Anticommutation bounds for the Kitaev model in a field on a trivalent cage of 4 triangles, 1 quadrilateral, 2 hexagons and 2 heptagons

With Pauli matrices X, Y, Z on 14 sites, H is the sum of
XᵢXⱼ on i–j = 1–10, 2–3, 4–5, 6–7, 8–9, 11–12, 13–14
3YᵢYⱼ on i–j = 1–9, 2–4, 3–13, 5–6, 7–8, 10–11, 12–14
ZᵢZⱼ on i–j = 1–2, 3–4, 5–7, 6–14, 8–11, 9–10, 12–13
−Zᵢ on every site
Bound its lowest eigenvalue E₀.

Bounds, including those on the stars' eigenvalues, are rounded outwards (lower ones down, upper ones up). Percentages come from the printed bounds.

The 35 terms alone give E₀ ≥ −28×1 − 7×3 = −49. If strings P anticommute in pairs, (Σ cP)² = Σ c². Split H into such groups, and add up their minima:
  X₁X₁₀ + 3Y₁Y₉ − Z₁ ≥ −√11
  X₂X₃ + 3Y₃Y₁₃ − Z₃ ≥ −√11
  X₄X₅ + 3Y₂Y₄ + Z₃Z₄ ≥ −√11
  X₆X₇ + 3Y₅Y₆ − Z₆ ≥ −√11
  X₈X₉ + 3Y₇Y₈ − Z₈ ≥ −√11
  X₁₁X₁₂ + 3Y₁₀Y₁₁ + Z₈Z₁₁ ≥ −√11
  X₁₃X₁₄ + 3Y₁₂Y₁₄ − Z₁₄ ≥ −√11
  the 14 terms left, one by one, ≥ −14
So E₀ ≥ −7×√11 − 14×1 ≥ −37.217.

Halving some terms between two groups does better:
  0.5X₁X₁₀ + 1.5Y₁Y₉ − Z₁ ≥ −√3.5
  0.5X₁X₁₀ + 1.5Y₁₀Y₁₁ + Z₉Z₁₀ ≥ −√3.5
  0.5X₂X₃ + 1.5Y₂Y₄ + Z₁Z₂ ≥ −√3.5
  0.5X₂X₃ + 1.5Y₃Y₁₃ − Z₃ ≥ −√3.5
  0.5X₄X₅ + 1.5Y₂Y₄ − Z₄ ≥ −√3.5
  0.5X₄X₅ + 1.5Y₅Y₆ − Z₅ ≥ −√3.5
  0.5X₆X₇ + 1.5Y₅Y₆ + Z₆Z₁₄ ≥ −√3.5
  0.5X₆X₇ + 1.5Y₇Y₈ − Z₇ ≥ −√3.5
  0.5X₈X₉ + 1.5Y₁Y₉ − Z₉ ≥ −√3.5
  0.5X₈X₉ + 1.5Y₇Y₈ − Z₈ ≥ −√3.5
  0.5X₁₁X₁₂ + 1.5Y₁₀Y₁₁ + Z₈Z₁₁ ≥ −√3.5
  0.5X₁₁X₁₂ + 1.5Y₁₂Y₁₄ + Z₁₂Z₁₃ ≥ −√3.5
  0.5X₁₃X₁₄ + 1.5Y₃Y₁₃ − Z₁₃ ≥ −√3.5
  0.5X₁₃X₁₄ + 1.5Y₁₂Y₁₄ − Z₁₄ ≥ −√3.5
  the 7 terms left, one by one, ≥ −7
So E₀ ≥ −14×√3.5 − 7×1 ≥ −33.192.

Or split H into stars, each with the field on a site and half of each of its bonds. Their lowest eigenvalues are at least −2.18 for {1…14}, so E₀ ≥ −30.52.

From above, take a stabilizer state with Y₁Y₉ = Y₂Y₄ = Y₃Y₁₃ = Y₅Y₆ = Y₇Y₈ = Y₁₀Y₁₁ = Y₁₂Y₁₄ = −1. The other 28 terms average 0, as each anticommutes with one of these (X₁X₁₀ with Y₁Y₉, X₂X₃ with Y₂Y₄, X₄X₅ with Y₂Y₄, X₆X₇ with Y₅Y₆, X₈X₉ with Y₁Y₉, X₁₁X₁₂ with Y₁₀Y₁₁, X₁₃X₁₄ with Y₃Y₁₃, Z₁Z₂ with Y₁Y₉, …). So E₀ ≤ −7×3 = −21.

A Lanczos vector on 16,384 states certifies E₀ ≤ −24.75021. Relative to that upper bound, the groups are 34% off, the stars 23% and the stabilizer state 15%. A moment bound minimizes ⟨H⟩ requiring only ⟨O†O⟩ ≥ 0, for O in the span of 1 and:
  the 42 single Paulis (287 moments after symmetry): E₀ ≥ −35.001, 41% off
  the 35 terms, knowing only which anticommute (Lovász): E₀ ≥ −30.513, 23% off
  the terms, with their true products (539 moments): E₀ ≥ −25.670, 3.7% off

Uncertified means of each type of term:
term | Lovász | last relaxation | a ground state
XX | −0.229 | −0.285 | −0.181
YY | −0.688 | −0.854 | −0.883
ZZ | −0.688 | −0.132 | 0.021
Z | 0.688 | 0.345 | 0.363